Frustrating spins 2 on a fan of 3 triangles

All 5 sites have spin s = 2. H = Σ J Sᵢ·Sⱼ over 7 bonds:
J = 2 on 1–5, 3–5, 4–5
J = 1 on 1–2, 2–3
J = x on 2–5, 3–4
As x rises from 0, bound the first point x* at which the ground state's total spin changes.

Bounds are rounded outwards (lower ones down, upper ones up), and the intercepts and slopes of the states' lines are rounded up.

Write H = A + xB. For x ≤ 0, Lieb–Mattis applies to the sublattices {1,3,4} and {2,5}, of spins 3×2 = 6 and 2×2 = 4, so S = 2. Let E be the lowest energy with S = 2, and F that of the other 10 sectors. Certified diagonalization (<0.1 s) gives, at x = 0:
S | multiplets | energy ≥ | slope ⟨B⟩ ≤
0 | 16 | −28.853 | 2.291
1 | 45 | −33.205 | 4.748
2 | 65 | −37.591 | 7.831
3 | 70 | −35.161 | 7.020
4 | 64 | −31.727 | 6.008
5 | 51 | −27.151 | 4.733
The 5 sectors left out have energy ≥ −21.229.

Split B into solvable pieces:
  S₂·S₅ ≥ −2×(2 + 1) = −6
  S₃·S₄ ≥ −2×(2 + 1) = −6
So B ≥ −6 − 6 = −12. By Weyl, F ≥ −35.161 − 12x while E's state at x = 0 gives E ≤ −37.59 + 7.831x, so x* ≥ 2.429/19.831 ≥ 0.122.

E and F are concave, so they lie above their chords and below their states' lines ⟨A⟩ + x⟨B⟩. The spin holds while one of E's lines is under F's chords, and has changed once one of F's lines is under E's chords.
x = 2: E ≥ −32.687 with line −17.748 − 7.468x, and F ≥ −32.168 (S = 1) with line −18.212 − 6.977x.
  −37.59 + 7.831x minus F's chord is −2.429 at 0 and 10.24 at 2, so x* ≥ 2×2.429/12.669 ≥ 0.38.
x = 1: E ≥ −30.295 with line −35.553 + 5.259x, and F ≥ −29.552 (S = 1) with line −31.844 + 2.294x.
  [0, 1] is safe: at worst, where two of E's lines meet at 2.037/2.572, −31.387 < −30.719.
  −35.553 + 5.259x minus F's chord is −0.742 at 1 and 7.133 at 2, so x* ≥ 1 + 1×0.742/7.875 ≥ 1.09.
x = 1.5: E ≥ −29.895 with line −25.113 − 3.186x, and F ≥ −29.563 (S = 1) with line −25.191 − 2.914x.
  −35.553 + 5.259x minus F's chord is −0.742 at 1 and 1.8985 at 1.5, so x* ≥ 1 + 0.5×0.742/2.6405 ≥ 1.14.
x = 1.2: E ≥ −29.588 with line −31.468 + 1.568x, and F ≥ −29.237 (S = 1) with line −30.067 + 0.694x.
  [1, 1.2] is safe: at worst, where two of E's lines meet at 4.085/3.691, −29.732 < −29.384.
  −31.468 + 1.568x minus F's chord is −0.3494 at 1.2 and 0.447 at 1.5, so x* ≥ 1.2 + 0.3×0.3494/0.7964 ≥ 1.33.
x = 1.4: E ≥ −29.6395 with line −27.0115 − 1.877x, and F ≥ −29.3304 (S = 1) with line −26.9434 − 1.7049x.
  [1.2, 1.4] is safe: at worst, where two of E's lines meet at 4.4565/3.445, −29.439 < −29.281.
  [1.4, 1.5] is safe: at worst, where two of E's lines meet at 1.8985/1.309, −29.733 < −29.448.
  −25.113 − 3.186x minus F's chord is −0.329 at 1.5 and 0.683 at 2, so x* ≥ 1.5 + 0.5×0.329/1.012 ≥ 1.66.
x = 1.8: E ≥ −31.3218 with line −20.3137 − 6.1155x, and F ≥ −30.8903 (S = 1) with line −20.5816 − 5.727x.
  [1.5, 1.8] is safe: at worst, where two of E's lines meet at 4.7993/2.9295, −30.332 < −30.175.
  [1.8, 2] is safe: at worst, where two of E's lines meet at 2.5657/1.3525, −31.914 < −31.511.

So S = 2 for every x up to 2, and x* is larger, if it exists. Classical spins start to cant near 0.912. Further diagonalization finds a ground state with S = 2 at x = 3, 5 and 10.